The Neumann gap of a polyomino of 26 squares

· · · A · · · ·
· · B C D · · ·
· E F · G · H ·
· · I J K L M N
O P Q R S T · ·
· · U V · W X ·
· · · Y · Z · ·

With ∂ψ/∂n = 0 on the boundary of these 26 unit squares, the continuum −∇² has λ₁ = 0. Bound λ₂. Does the Payne–Weinberger bound for convex regions survive?

Bounds are rounded outwards (lower ones down, upper ones up). Widths come from the printed bounds.

Let m be the mean of ψ on a square. Over adjacent pairs, Σ(m − m′)² ≤ ∫|∇ψ|², and the variance within the squares is at most ∫|∇ψ|²/π². Adding the variances between and within them gives 1/λ₂ ≤ 1/a + 1/π², where a is the gap of the squares' graph Laplacian.

Dropping FI, QR, RS, ST and UV leaves a tree. Join every pair of squares by its path. By Cauchy–Schwarz, 26/a is at most the largest total length of the paths through one link.

link | smaller side | sizes | each side's summed distances to it | total length
JK | IJOPQRUVY | 9, 17 | 19, 48 | 9×17 + 17×19 + 9×48 = 908
GK | ABCDEFG | 7, 19 | 18, 51 | 7×19 + 19×18 + 7×51 = 832
KL | HLMNTWXZ | 8, 18 | 14, 54 | 8×18 + 18×14 + 8×54 = 828
DG | ABCDEF | 6, 20 | 12, 70 | 6×20 + 20×12 + 6×70 = 780
CD | ABCEF | 5, 21 | 7, 90 | 5×21 + 21×7 + 5×90 = 702
IJ | IOPQU | 5, 21 | 8, 71 | 5×21 + 21×8 + 5×71 = 628
IQ | OPQU | 4, 22 | 4, 92 | 4×22 + 22×4 + 4×92 = 544
LT | TWXZ | 4, 22 | 5, 77 | 4×22 + 22×5 + 4×77 = 506
BC | BEF | 3, 23 | 3, 112 | 3×23 + 23×3 + 3×112 = 474
TW | WXZ | 3, 23 | 2, 99 | 3×23 + 23×2 + 3×99 = 412
JR | RVY | 3, 23 | 3, 78 | 3×23 + 23×3 + 3×78 = 372
LM | HMN | 3, 23 | 2, 81 | 3×23 + 23×2 + 3×81 = 358
BF | EF | 2, 24 | 1, 135 | 2×24 + 24×1 + 2×135 = 342
PQ | OP | 2, 24 | 1, 115 | 2×24 + 24×1 + 2×115 = 302
RV | VY | 2, 24 | 1, 101 | 2×24 + 24×1 + 2×101 = 274
EF | E | 1, 25 | 0, 159 | 25 + 159 = 184
OP | O | 1, 25 | 0, 139 | 25 + 139 = 164
VY | Y | 1, 25 | 0, 125 | 25 + 125 = 150
WX | X | 1, 25 | 0, 123 | 25 + 123 = 148
WZ | Z | 1, 25 | 0, 123 | 25 + 123 = 148
AC | A | 1, 25 | 0, 117 | 25 + 117 = 142
QU | U | 1, 25 | 0, 117 | 25 + 117 = 142
HM | H | 1, 25 | 0, 105 | 25 + 105 = 130
MN | N | 1, 25 | 0, 105 | 25 + 105 = 130
KS | S | 1, 25 | 0, 75 | 25 + 75 = 100

So a ≥ 13/454 and λ₂ ≥ 0.0285. The full Laplacian has the diagonal (1, 2, 3, 2, 1, 3, 2, 1, 3, 3, 4, 3, 3, 1, 1, 2, 4, 4, 3, 3, 2, 3, 3, 1, 1, 1). With 0.12 taken off it, the pivots are 0.880, 1.88, 1.21, 1.05, 0.880, 0.796, 0.714, 0.880, 1.24, 2.07, 0.826, 1.67, 1.14, 0.0063, 0.880, 0.744, −94.9, 5.78, 3.72, 2.24, 1.51, 2.01, 2.34, 0.453, 0.364, 0.0081. Only Q's is negative, so a > 0.12 and λ₂ ≥ 0.118. From above, try a bilinear ψ with these corner values:

  ·   ·   · −12 −12   ·   ·   ·   ·
  ·   · −13 −12 −11  −8   ·   ·   ·
  · −13 −13 −12  −7  −6  22  21   ·
  · −14 −12  −9  −2   3  18  22  24
−17 −15 −12  −8  −1   8  15  22  24
−17 −15 −11  −8  −3  13  18  21   ·
  ·   · −10  −9  −9  21  21  21   ·
  ·   ·   · −10 −10  23  23   ·   ·

Summed from A to Z, ∫|∇ψ|² = (4 + 6 + 94 + 82 + 10 + 52 + 364 + 52 + 76 + 300 + 364 + 796 + 204 + 24 + 24 + 76 + 76 + 226 + 1000 + 316 + 28 + 136 + 244 + 36 + 6 + 24)/6 = 770, ∫ψ² = (4972 + 5628 + 4012 + 2344 + 6088 + 4786 + 502 + 15520 + 3820 + 1050 + 322 + 4738 + 13440 + 19056 + 9228 + 6358 + 3460 + 1012 + 1138 + 6718 + 3262 + 1954 + 12106 + 14778 + 3252 + 17436)/36 = 13915/3 and ∫ψ = −3/2. Without its mean, ψ gives λ₂ ≤ 0.167. On triangles of diameter h, Crouzeix–Raviart elements with Liu's correction, and conforming linear ones, give these lower and upper bounds:

h | edges | lower | upper | width/upper | time
1 | 178 | 0.131 | 0.169 | 22% | 9 ms
1/2 | 668 | 0.141 | 0.157 | 10% | 10 ms
1/4 | 2584 | 0.1456 | 0.1516 | 4.0% | 40 ms
1/8 | 10160 | 0.1473 | 0.1497 | 1.6% | 0.3 s (also bounding λ₃ to λ₆)

The farthest corners are 8 apart across and 2 in height. For a convex region, Payne and Weinberger would give λ₂ ≥ π²/68 = 0.145. Here it happens to hold, since λ₂ ≥ 0.1473.